The number of promoted electrons in H₂SiF⁺ from energy bounds alone

H₂SiF⁺ is planar (yz), with Si–F in that order along the twofold axis z. It has Si–H = 1.47 Å, Si–F = 1.57 Å and ∠HSiF = 116°. Ĥ is the Coulomb Hamiltonian of 10 electrons (14 more are frozen) in 9 orbitals: 6a₁² 2b₂² 2b₁² 7a₁² 3b₂² of Hartree–Fock (RHF) in cc-pVDZ, and the 4 virtual combinations closest to the STO-3G space. Its rounded integrals define a finite-basis problem, not the continuum one. Energies are in mEh, with totals counted from E(RHF) = −389.252 Eh. The Fock levels are 6a₁ −1045 (54% on F), 2b₂ −945 (85% on F), 2b₁ −928 (94% on F), 7a₁ −905 (35% on Si), 3b₂ −790 (58% on H), 3b₁ −156 (94% on Si), 8a₁ 11 (47% on Si), 9a₁ 163 (74% on Si) and 4b₂ 278 (57% on Si). Percentages are uncertified weights of orbitals on sets of like atoms and, below, of vectors in excitations i → a of the RHF determinant (only the largest are listed).

ψ is the lowest of 1408 ¹A₁ states (in C₂v), and A is the number of promoted electrons, the total occupation of the orbitals that RHF leaves empty. Operators are projected on these states. Enclose ⟨A⟩ in ψ from the concavity of the lowest energy of Ĥ + λA, using a sharp floor under the second level and these trial states, found anew at each λ in fixed orbitals: Ritz vectors in the Hartree–Fock determinant's Krylov spaces. Bounds are rounded outwards. Widths are taken from the printed bounds; other table entries, intermediate steps and diagnostics use unrounded values.

As exceptions, the worked example's bounds on ⟨A⟩, its δ, each λ* and ratios quoted in the text come from the printed numbers. The Ritz bound U is rounded up, and Temple's L down.

The RHF value is 0. A's spectrum lies between A₋ = 0 and A₊ = 8. With ψ as a trial state, the lowest ¹A₁ level of Ĥ + λA obeys E₀(λ) ≤ E₀(0) + λ⟨A⟩. So ⟨A⟩ is enclosed by a Ritz bound U ≥ E₀(0) and Temple's L = E − σ²/(β − E) ≤ E₀(±λ), where E and σ are a trial state's mean energy and spread. β is the second level (at λ = 0, 82% 2b₁ → 3b₁) rounded down, and is proved by an untimed Cholesky factorization after lifting the lowest state. λ is in mEh.

Krylov 6 (6 functions) has U = −50.04. At λ = 100, L = −43.376 − 19.100²/(473 + 43.376) ≈ −44.09, so ⟨A⟩ ≥ (−44.09 + 50.04)/100 ≈ 0.059. At λ = −50, L = −54.265 − 29.353²/(303 + 54.265) ≈ −56.68, so ⟨A⟩ ≤ (−50.04 + 56.68)/50 ≈ 0.133.
λ | E | σ | β | L | ⟨A⟩
−200 | −73.28 | 52.0 | 122 | −87.12 | ≤ 0.186
−100 | −59.33 | 34.8 | 244 | −63.33 | ≤ 0.133
−50 | −54.27 | 29.4 | 303 | −56.68 | ≤ 0.133
−20 | −51.64 | 26.7 | 338 | −53.48 | ≤ 0.172
−10 | −50.83 | 25.9 | 349 | −52.51 | ≤ 0.247
0 | −50.04 | 25.1 | 360 | −51.59 | –
20 | −48.54 | 23.7 | 383 | −49.85 | ≥ 0.009
50 | −46.46 | 21.8 | 417 | −47.49 | ≥ 0.051
100 | −43.38 | 19.1 | 473 | −44.09 | ≥ 0.059
200 | −38.34 | 15.1 | 583 | −38.71 | ≥ 0.056
500 | −28.55 | 8.74 | 903 | −28.64 | ≥ 0.042

Summed over excited states, the uncertified curvature −E₀″(0) is χ = 2×0.0750²/411 (82% 2b₁ → 3b₁) + 2×0.0989²/679 (31% 6a₁ → 8a₁) + 2×0.106²/1197 (17% 2b₁ 3b₂ → 3b₁ 4b₂) + 2×0.136²/1217 (16% 2b₁ 7a₁ → 3b₁ 9a₁) + … ≈ 0.000279. If the uncertainty δ = U − L(0) = 1.55 and χ stayed constant, ±λ would give a width of 2δ/λ + χλ, which is least, 0.059, at λ* = √(3.10/0.000279) ≈ 110. Of the actual 0.074, rounding aside, about 60% comes from the errors of L, 27% from curvature and the rest from the error of U. Upper bounds E cannot replace L: doing so at λ = ±10 would claim [0.0763, 0.0788], and miss the true 0.0800.

For each trial space, trying round λ in a range set by λ*, the excitation gap and A's spread, and with the width in units of 0.0800, the distance from RHF's 0 to the uncertified true 0.0800:
trial | dimension | ms each | δ | λ* | best λ tried | lower | upper | width
RHF | 1 | <0.1 | 200 | 1200 | 2000, −100 | A₋ | 2.9 | 36
Krylov 2 | 2 | 2 | 36 | 510 | 1000, −100 | 0.02 | 0.70 | 8.5
Krylov 4 | 4 | 7 | 5.3 | 190 | 200, −100 | 0.04 | 0.21 | 2.1
Krylov 6 | 6 | 10 | 1.6 | 110 | 100, −50 | 0.059 | 0.133 | 0.93
Krylov 8 | 8 | 14 | 0.51 | 60 | ±50 | 0.066 | 0.104 | 0.47
Krylov 12 | 12 | 22 | 0.037 | 16 | ±20 | 0.0758 | 0.0852 | 0.12
Krylov 16 | 16 | 30 | 0.0021 | 3.9 | ±5 | 0.0789 | 0.0812 | 0.029

From Krylov 6 to Krylov 16, δ shrinks 760-fold and the width 32-fold. Every other configuration has A ≥ 1, so the RHF determinant has a weight of at least 0.9188 in ψ. The largest changes of occupation from RHF are 7a₁ −0.022, 3b₂ −0.029, 3b₁ +0.016, 8a₁ +0.034 and 4b₂ +0.017 (uncertified).

Varying Si–F, with new orbitals but λ kept near its best value above, Krylov 16 gives:
Si–F | RHF value | β − U | δ | λ | lower | upper
1.40 Å | 0 | 502 | 0.00060 | ±2 | 0.0690 | 0.0702
1.57 Å | 0 | 410 | 0.0021 | ±5 | 0.0789 | 0.0812
1.80 Å | 0 | 308 | 0.0093 | ±5 | 0.0995 | 0.1053
2.10 Å | 0 | 209 | 0.076 | 20, −10 | 0.147 | 0.172
2.50 Å | 0 | 135 | 0.057 | ±10 | 0.299 | 0.332

So ⟨A⟩ rises at each step from 1.40 Å to 2.50 Å.